Order of two Bloch levels at Γ in a base-centred orthorhombic lattice with space group Cmme

A particle in the infinite continuum has H = −∇² + V, with

V = 1.5 C₁ − 4 C₂
C₁ = cos z
C₂ = cos x sin y sin z

The coordinates are the phases bᵢ·r of the conventional cell's reciprocal basis, so ∇² = ∂x² + 1.5∂y² + 2∂z², with energies in units of ħ²b₁²/2m. Reciprocal vectors G = (h, j, l) have integer entries with h + j even, and |G|² = h² + 1.5j² + 2l².

At Bloch vector k = (0, 0, 0), sector A is odd under (x, y, z) → (−x, y, z), (x + π, −y, z) and (x + π, y, −z). Sector B is even under (x + π, −y, z), and odd under (x + π, y, −z) and (−x, y, z). Bound their lowest levels, E_A and E_B, and Δ = E_B − E_A.

Bounds are rounded outwards (lower ones down, upper ones up). Percentages, and bounds on Δ for this V, come from the printed numbers.

Term by term V ≥ −(1.5×1 + 4×1) = −5.5, and subdividing the cell proves V ≥ v = −4.28.

Sector A has symmetrized waves of kinetic energy 2.5, 4.5, 10.5, …, of which five are needed.

function | kinetic energy t | mean square
f₁ = sin x cos y | 2.5 | 1/4
f₂ = sin x cos y cos z | 4.5 | 1/8
f₃ = sin x cos y cos 2z | 10.5 | 1/8
f₄ = sin 2x sin 2y sin z | 12 | 1/8
f₅ = sin 2x sin 2y sin 2z | 18 | 1/8

C₁f₁ = f₂
C₂f₁ = (1/4) f₄
Vf₁ = 1.5 f₂ − f₄
C₁f₂ = (1/2) f₁ + (1/2) f₃
C₂f₂ = (1/8) f₅
Vf₂ = 0.75 f₁ + 0.75 f₃ − 0.5 f₅

So f₁ has energy θ = 2.5, and squared couplings (after normalization) w₂ = 1.5²/2 = 1.125 and w₄ = 1²/2 = 0.5. Orthogonal to f₁ and f₂, H ≥ t + v ≥ 10.5 − 4.28 = 6.22. So E = 1.94 is a lower bound if the Schur complement of H − E on f₁ and f₂ is nonnegative. Each other function lowers that by at most the product of its couplings over t + v − E, which leaves 1/4 × [[a, b], [b, c]], with
a = 0.56 − 0.5/5.78 ≥ 0.473
c = 1.28 − 0.28125/4.28 − 0.125/11.78 ≥ 1.203
b = 0.75
As a > 0 and ac ≥ b², E_A ≥ 1.94. From above, f₁ + u f₂ has energy (2.5 + 1.5 u + 2.25 u²)/(1 + 0.5 u²), and u = −0.61 gives E_A ≤ 2.05.

Sector B starts at t = 2.5, 4.5, 6, …, of which seven are needed.

function | t | mean square
g₁ = sin x sin y | 2.5 | 1/4
g₂ = sin x sin y cos z | 4.5 | 1/8
g₃ = sin 2x sin z | 6 | 1/4
g₄ = sin x sin y cos 2z | 10.5 | 1/8
g₅ = sin 2x cos 2y sin z | 12 | 1/8
g₆ = sin 2x sin 2z | 12 | 1/4
g₇ = sin 2x cos 2y sin 2z | 18 | 1/8

C₁g₁ = g₂
C₂g₁ = (1/4) g₃ − (1/4) g₅
Vg₁ = 1.5 g₂ − g₃ + g₅
C₁g₂ = (1/2) g₁ + (1/2) g₄
C₂g₂ = (1/8) g₆ − (1/8) g₇
Vg₂ = 0.75 g₁ + 0.75 g₄ − 0.5 g₆ + 0.5 g₇

Here θ = 2.5, and w₂ = 1.5²/2 = 1.125, w₃ = 1² = 1 and w₅ = 1²/2 = 0.5. Keeping g₁ and g₂, with E = 0.89 below 6 − 4.28:
a = 1.61 − 1/0.83 − 0.5/6.83 ≥ 0.331
c = 1.805 − 0.28125/5.33 − 0.25/6.83 − 0.125/12.83 ≥ 1.705
b = 0.75
As a > 0 and ac ≥ b², E_B ≥ 0.89. From above, g₁ + u g₂ has energy (2.5 + 1.5 u + 2.25 u²)/(1 + 0.5 u²), and u = −0.61 gives E_B ≤ 2.05.

So far −1.16 ≤ Δ ≤ 0.11, which leaves the order open. Now let P project on a sector's n functions of least kinetic energy, listed above or not. Ritz's upper bound ignores the rest. Schur's lower bound keeps the couplings to them, but lowers V to −4.28 among them. Aronszajn's lowers W = V + 4.28 ≥ 0 to WP(PWP)⁻¹PW, and also bounds the second level, which Temple's inequality needs.

sector | n | Ritz (upper) | Schur | Aronszajn | Temple | (upper − best lower)/splitting | time
A | 1 | 2.50 | −0.21 | 0.02 | −2.13 | 1111% | 4 ms
A | 4 | 2.032 | 1.958 | 1.961 | 1.874 | 32% | 3 ms
A | 9 | 1.98765 | 1.98726 | 1.98727 | 1.98540 | 0.17% | 3 ms
A | 21 | 1.987387 | 1.987338 | 1.987339 | 1.986975 | 0.022% | 11 ms
A | 48 | 1.98734519 | 1.98734516 | 1.98734516 | 1.98734486 | 1.3×10⁻⁵% | 19 ms
B | 1 | 2.50 | −0.29 | 0.00 | no bound | 1120% | 5 ms
B | 3 | 1.84 | 1.71 | 1.72 | 1.55 | 54% | 4 ms
B | 7 | 1.7708 | 1.7618 | 1.7623 | 1.7345 | 3.8% | 5 ms
B | 17 | 1.76440 | 1.76418 | 1.76418 | 1.76279 | 0.099% | 6 ms
B | 40 | 1.76421244 | 1.76421191 | 1.76421192 | 1.76420558 | 0.00023% | 8 ms

Hence −0.22313327 ≤ Δ ≤ −0.22313272, and B is lower. Among all the levels at this k (uncertified), E_A is band 5 and E_B is band 3.

First-order perturbation theory gives Δ = 0, missing the splitting. Second order gives 2.5 − 1.125/2 − 0.5/9.5 ≈ 1.885 for A, which is provably too low, by about 46% of |Δ|. For B it gives 2.5 − 1.125/2 − 1/3.5 − 0.5/9.5 ≈ 1.599, which is provably too low, by about 74% of |Δ|.

By Hellmann–Feynman, ⟨C⟩ is a level's slope in that term's amplitude. Every term has mean 0 in f₁ and g₁. The means in the converged states are uncertified, and the last column is proved.

term | mean in state A | in state B | Δ without the term
C₁ | −0.53 | −0.48 | [−0.281, −0.280]
C₂ | 0.02 | 0.14 | [−0.000001, 0.000001]